Casimir bounds for spins 1 and 3/2 on a fan of 5 triangles

Sites 1, 6 have spin s = 1; sites 2, 3, 4, 5, 7 have spin s = 3/2. H = Σ J Sᵢ·Sⱼ over 11 bonds:
J = 2 on 1–7, 2–3, 3–4, 4–5, 6–7
J = −1 on 1–2, 2–7, 3–7, 4–7, 5–6, 5–7
Bound E₀, the lowest of its 9216 energies, by splitting H into solvable pieces.

Bounds are rounded outwards (lower ones down, upper ones up). Gaps, the slack and its shares come from the printed numbers.

If H is a sum of pieces, E₀ is at least the sum of their lowest eigenvalues. S(A) sums the spins on the sites A, so S(A)² = Σ s(s+1) + 2Σ Sᵢ·Sⱼ. Two such spins of sizes a and b, coupled to c (written a ⊗ b → c), have S(A)·S(B) = [c(c+1) − a(a+1) − b(b+1)]/2. Images are under (1 6)(2 5)(3 4).

Minimizing each bond, E₀ ≥ −2×1×(3/2) − 2×2×1×(3/2 + 1) − 3×2×(3/2)×(3/2 + 1) − 4×(3/2)×(3/2) = −44.5. That would need S₃·S(2,4) = −2×3.75 = −7.5, below its minimum −6.

A star is a site with some of its neighbours. A linear program shares the couplings among stars:
  S₃·S(2,4) ≥ −(3/2)×(3 + 1) = −6; likewise S₄·S(3,5)
  2 S₇·S(1,6) ≥ −2×(3/2)×(2 + 1) = −9
  −S₁·S₂ ≥ −1×(3/2) = −1.5; likewise S₅·S₆
  S₂·S₃ ≥ −(3/2)×(3/2 + 1) = −3.75; likewise S₄·S₅
  −S₂·S₇ ≥ −(3/2)×(3/2) = −2.25; likewise S₅·S₇
  −S₃·S₇ ≥ −(3/2)×(3/2) = −2.25; likewise S₄·S₇
Pairs in several pieces get their full J: 2×1 = 2 on 2–3, 3–4 (and pairs equivalent by symmetry). So E₀ ≥ −2×6 − 9 − 2×1.5 − 2×3.75 − 2×2.25 − 2×2.25 = −40.5. Triangles such as S(1,2,7)² gain nothing. Bicliques such as S(1,3)·S(2,7) gain nothing.

S(A)², S(B)² and S(A)·S(B) commute, so mixed pieces are solvable too, bonded or not:
  −(6/25) S(2,3)·S(1,6,7) + (3/50) S(2,3)² + (351/800) S(1,6,7)² is least at 1 ⊗ 1/2 → 3/2: −(6/25)×(1/2) + (3/50)×2 + (351/800)×(3/4) = 1053/3200 [2 images]
  −(2/5) S(1,7)·S(2,3) + (49/400) S(1,7)² + (17/100) S(2,3)² is least at 5/2 ⊗ 2 → 9/2: −(2/5)×5 + (49/400)×(35/4) + (17/100)×6 = 147/1600 [2 images]
  (16/25) S₃·S(1,2,4) + (3/25) S(1,2,4)² is least at 3/2 ⊗ 4 → 5/2: (16/25)×(−15/2) + (3/25)×20 = −12/5 [2 images]
  −(3/5) S₁·S(2,6) + (3/25) S(2,6)² is least at 1 ⊗ 5/2 → 7/2: −(3/5)×(5/2) + (3/25)×(35/4) = −9/20 [2 images]
  (9/25) S₃·S(2,4) − (3/25) S(2,4)² is least at 3/2 ⊗ 3 → 3/2: (9/25)×(−6) − (3/25)×12 = −18/5 [2 images]
  −(9/25) S₇·S(2,3) + (27/100) S(2,3)² is least at 3/2 ⊗ 1 → 5/2: −(9/25)×(3/2) + (27/100)×2 = 0 [2 images]
  −(111/200) S₁·S₆ ≥ −(111/200)×1×1 = −111/200
Pairs in several pieces get their full J: 6/25 − 6/25 − 2/5 − 3/5 = −1 on 1–2; 16/25 − 6/25 − 2/5 = 0 on 1–3; 6/25 − 6/25 = 0 on 1–4, 1–5, 2–4; 2×351/400 − 111/200 − 2×3/5 = 0 on 1–6; 2×351/400 + 49/200 = 2 on 1–7; 16/25 + 27/50 + 9/25 + 17/50 + 3/25 = 2 on 2–3; −6/25 − 9/25 − 2/5 = −1 on 2–7, 3–7; 2×16/25 + 2×9/25 = 2 on 3–4 (and pairs equivalent by symmetry). Subtract the squares' s(s+1) terms, (269/80)×(15/4) + (62/25)×2 = 28111/1600. So E₀ ≥ 2×1053/3200 + 2×147/1600 − 2×12/5 − 2×9/20 − 2×18/5 − 111/200 − 28111/1600 = −12073/400.

Any state's mean energy bounds E₀ from above. A collinear state with 2, 4, 7 down frustrates 1–2, 3–7, 5–7 and gives −3×4.5 − 2×3 − 2×2.25 − 1.5 + 1.5 + 2×2.25 = −19.5. In a coupled state Sᵢ acts as gᵢS(A) (projection theorem), with g = 1 at first. Joining A to B adds the energy K times the product S(A)·S(B), where K = Σ J gᵢgⱼ over the bonds between them:
  Align S(1,6) to 2: g = 1/2.
  Align S(2,4) to 3: g = 1/2.
  Align S(3,5) to 3: g = 1/2.
  S(2,4) with S(3,5), 3 ⊗ 3 → 0: product (0 − 12 − 12)/2 = −12, K = 3×2×(1/2)×(1/2) = 1.5, energy −18.
  S(1,6) with S₇, 2 ⊗ 3/2 → 1/2: product (0.75 − 6 − 3.75)/2 = −4.5, K = 2×2×(1/2) = 2, energy −9.
So E₀ ≤ −18 − 9 = −27, with S = 1/2 carried by S(1,6,7).

method | certified E₀ | relative gap to −27.815
11 bonds | ≥ −44.500 | 60%
+ 75 stars | ≥ −40.500 | 46%
+ 5 triangles | ≥ −40.500 | 46%
+ 4 bicliques | ≥ −40.500 | 46%
13 pieces as above | ≥ −30.183 | 8.5%
best mixed pieces found (<0.1 s) | ≥ −30.176 | 8.5%
SDP, ⟨O†O⟩ ≥ 0 for O linear in the spins (12 moments, <0.1 s) | ≥ −35.372 | 27%
SDP, O quadratic (135 moments, <0.1 s) | ≥ −28.098 | 1.0%
collinear | ≤ −19.500 | 30%
coupled | ≤ −27.000 | 2.9%
diagonalization (blocks ≤ 276, <0.1 s) | −27.816 to −27.815 | 0

Uncertified ⟨Sᵢ·Sⱼ⟩, averaged over images, in the ground state (coupled state in brackets): 0.45 (0.00) on 1–2, −2.20 (−2.25) on 1–7, −3.30 (−3.00) on 2–3, −0.26 (0.00) on 2–7, −2.50 (−3.00) on 3–4, 0.21 (0.00) on 3–7. The last split's slack, −27.815 + 30.1825 = 2.3675, divides among its pieces by how far their means in that state (from unrounded correlations) exceed their minima:
piece | mean | minimum | share with images
−0.6 S₁·S(2,6) + 0.12 S(2,6)² | −0.16 | −0.45 | 24%
−0.36 S₇·S(2,3) + 0.27 S(2,3)² | 0.26 | 0 | 22%
−0.4 S(1,7)·S(2,3) + 0.1225 S(1,7)² + 0.17 S(2,3)² | 0.325 | 147/1600 | 20%
0.64 S₃·S(1,2,4) + 0.12 S(1,2,4)² | −2.216 | −2.4 | 16%
0.36 S₃·S(2,4) − 0.12 S(2,4)² | −3.48 | −3.6 | 10%
−0.24 S(2,3)·S(1,6,7) + 0.06 S(2,3)² + (351/800) S(1,6,7)² | 0.404 | 1053/3200 | 6%
−0.555 S₁·S₆ | −0.509 | −0.555 | 2%

Diagonalization finds S = 1/2 for the ground state. It puts other total spins, led by 3/2, above −26.911, so at least 0.904 higher.